Choosing moments to bound the energy of a C₁₂H₁₂ non-Kekulé diradical with one square in the Hubbard model

The molecule is C₁₂H₁₂, with the SMILES [CH2]C([CH2])=C(C=C)C(=C)C1=CC=C1. Its 12 carbons, numbered in that order, have one π orbital each, and the 12 bonds are 1–2–3, 4–5–6, 7–8, 9–10–11–12, 2–4, 4–7, 7–9 and 9–12. The Hamiltonian is H = −t Σ hᵢⱼ + U Σ nᵢ↑nᵢ↓, where hᵢⱼ = Σσ (c†ᵢσ cⱼσ + h.c.) hops along a bond. Here t = 1 and U = 1, so energies are in units of t.

E₀ is the lowest energy of this finite lattice model with 12 π electrons. Which of 10 families of constraints raise a lower bound on it most?

Bounds are rounded outwards (lower ones down, upper ones up), and in the table of candidates, shares between 1.5% and 2% are rounded down. Unless stated otherwise, gaps and percentages come from the printed numbers.

The Hückel levels are ±2.334, ±1.949, ±1.277, ±1.062 and 0 (four times), so 12 free electrons leave an open shell, with four in the four orbitals at 0, at a total of −13.24. With the interaction, the best determinant found, with Sᶻ = 1, gives E₀ ≤ −10.7736, and a Lanczos vector of spin 1 over 853,776 determinants gives E₀ ≤ −10.9259. Their difference, 0.1523, serves as the correlation energy.

A ground state makes the matrix ⟨A†B⟩ positive semidefinite for A, B in any list of operators, and has ⟨A†(Σnᵢ − 12)⟩ = 0, so the least ⟨H⟩ under these conditions is a lower bound. The first list has 1, cᵢσ, nᵢ, nᵢ↑nᵢ↓, cᵢ↑cᵢ↓, the spins Sᵢ and their adjoints. Averaging over spin rotations, particle–hole conjugation and the four permutations of the atoms that preserve H leaves 222 unknown moments, and the bound is −13.2414, which up to rounding is no better than dropping the interaction. No state has the optimal moments found. They make atom 2 empty, single and double with probabilities p₀ = 0.000, p₁ = 1.000 and p₂ = 0.000, for which Cauchy–Schwarz limits √(⟨h₁₂⟩² + ⟨h₂₃⟩² + ⟨h₂₄⟩²) to √(8p₁)(√p₀ + √p₂) = 0.00, yet they have √(1.262² + 1.262² + 0.842²) = 1.97.

At atom 2 the equations of motion are
  [c₂↑, H] = −c₁↑ − c₃↑ − c₄↑ + n₂↓c₂↑,
  [n₂↓c₂↑, H] = n₂↓c₂↑ − (n₂↓c₁↑ − S⁻₂c₁↓ + c†₁↓c₂↑c₂↓) − (n₂↓c₃↑ − S⁻₂c₃↓ + c†₃↓c₂↑c₂↓) − (n₂↓c₄↑ − S⁻₂c₄↓ + c†₄↓c₂↑c₂↓).
They suggest some of these 10 candidates, each taken together with adjoints, spin-rotated images and i ↔ j:
- Hubbard operators: nᵢ↓cᵢ↑ on the 12 atoms
- bond hops: c†ᵢσ cⱼσ′ on the 12 bonds
- spin-dressed electrons: Sᶻᵢcⱼ↑ + S⁻ᵢcⱼ↓ on the 12 bonds
- charge-dressed electrons: nᵢcⱼ↑ on the 12 bonds
- electron triples: cᵢ↑cᵢ↓cⱼ↑ on the 12 bonds
- distant charge dressings: nᵢcₖ↑ on the 14 pairs i, k two bonds apart
- distant pair dressings: c†ₖ↓cᵢ↑cᵢ↓ on the 14 pairs i, k two bonds apart
- three-site operators: the spin-½ parts of c†cc, one factor per atom, on the 16 connected triples
- two-site density matrices: ρ ⪰ 0 on the 12 bonds
- stationarity conditions: ⟨[H, A†B]⟩ = 0, true of any eigenstate, for A and B of the form cᵢ↑ or nᵢ↓cᵢ↑

Each round tries every candidate left. The table gives the share of the remaining gap that it closes, and the best is kept. A row ends when its family is kept, and too large means over 3500 moments. Nothing tried in round 6 reaches 2%, so we stop there. Figures for sets whose bounds aren't printed use unrounded values.

candidate | round 1 | round 2 | round 3 | round 4 | round 5 | round 6
Hubbard operators | 79%
bond hops | 62% | 1% | 3% | 5% | 1% | 1.5%
spin-dressed electrons | 0% | 72%
charge-dressed electrons | 51% | 9% | 17% | 22%
electron triples | 0% | 0% | 0% | 2% | 1% | 1%
distant charge dressings | 0% | 23% | 2% | 12% | too large | too large
distant pair dressings | 0% | 18% | 1.5% | 8% | too large | too large
three-site operators | 0% | 11% | 52%
two-site density matrices | 29% | 0% | 0% | 0.3% | 0.1% | 0.1%
stationarity conditions | 0% | 0% | 1% | 7% | 6%

round | added | moments | largest block | seconds for the kept set | E₀ ≥ | gap/correlation energy
1 | Hubbard operators | 290 | 20 | 0.1 | −11.4066 | 316%
2 | spin-dressed electrons | 507 | 38 | 0.3 | −11.0610 | 89%
3 | three-site operators | 2293 | 107 | 10 | −10.9908 | 43%
4 | charge-dressed electrons | 2921 | 125 | 19 | −10.9768 | 33%
5 | stationarity conditions | 2972 | 125 | 20 | −10.9738 | 31%

The spin-dressed electrons work together with the Hubbard operators: they raise the bound by under 0.001 in round 1, but by 0.3456 in round 2. Once the Hubbard operators are in, the gain from bond hops falls from 1.437 to 0.006. Leaving one family out of the final set multiplies its gap by 2.8 (Hubbard operators), 3.5 (spin-dressed electrons), 2.3 (three-site operators), 1.26 (charge-dressed electrons) and 1.06 (stationarity conditions).

Here are some uncertified moments of the optima found, beside the symmetry-averaged trial state's. Spin correlations are left out where the energy needn't fix them yet.

moment | round 1 | round 2 | round 5 | trial state
⟨n₁↑n₁↓⟩ | 0.087 | 0.120 | 0.128 | 0.131
⟨n₂↑n₂↓⟩ | 0.211 | 0.214 | 0.221 | 0.221
⟨n₄↑n₄↓⟩ | 0.150 | 0.186 | 0.190 | 0.199
⟨n₅↑n₅↓⟩ | 0.201 | 0.205 | 0.211 | 0.211
⟨n₆↑n₆↓⟩ | 0.134 | 0.161 | 0.174 | 0.177
⟨h₁₂⟩ | 1.244 | 1.222 | 1.228 | 1.228
⟨h₂₄⟩ | 0.840 | 0.869 | 0.861 | 0.859
⟨h₄₅⟩ | 1.069 | 1.064 | 1.035 | 1.045
⟨h₄₇⟩ | 0.907 | 0.921 | 0.920 | 0.914
⟨h₅₆⟩ | 1.573 | 1.569 | 1.603 | 1.593
⟨S₁·S₂⟩ | – | −0.207 | −0.197 | −0.196
⟨S₂·S₄⟩ | – | −0.103 | −0.093 | −0.090
⟨S₄·S₅⟩ | – | −0.152 | −0.133 | −0.134
⟨S₄·S₇⟩ | – | −0.112 | −0.105 | −0.101

The mean occupations per one-electron orbital, each rounded on its own, are:

level | round 1 | round 2 | round 5 | trial state
−2.334 | 1.994 | 1.989 | 1.990 | 1.989
−1.949 | 1.992 | 1.986 | 1.987 | 1.986
−1.277 | 1.981 | 1.978 | 1.978 | 1.978
−1.062 | 1.973 | 1.973 | 1.973 | 1.974
0.000 | 1.000 | 1.000 | 1.000 | 1.000
1.062 | 0.027 | 0.027 | 0.027 | 0.026
1.277 | 0.019 | 0.022 | 0.022 | 0.022
1.949 | 0.008 | 0.014 | 0.013 | 0.014
2.334 | 0.006 | 0.011 | 0.010 | 0.011

With the multipliers checked in interval arithmetic, the families kept give −10.9738 ≤ E₀ ≤ −10.9259. For other values of U, here is the bracket with the first list and Hubbard operators, and the share of it that one more family closes.

U | 2 | 4 | 8 | 16
E₀ ≤ | −9.041 | −6.389 | −3.777 | −2.001
E₀ ≥ | −9.887 | −7.619 | −5.006 | −2.836
bond hops | 4% | 7% | 6% | 4%
spin-dressed electrons | 68% | 62% | 60% | 62%
charge-dressed electrons | 12% | 16% | 17% | 16%
electron triples | 0% | 0% | 0% | 0%
distant charge dressings | 16% | 9% | 3% | 1%
distant pair dressings | 10% | 4% | 1% | 0.1%
three-site operators | 13% | 14% | 11% | 5%
two-site density matrices | 0% | 0% | 0% | 0%
stationarity conditions | 0% | 0% | 0% | 0%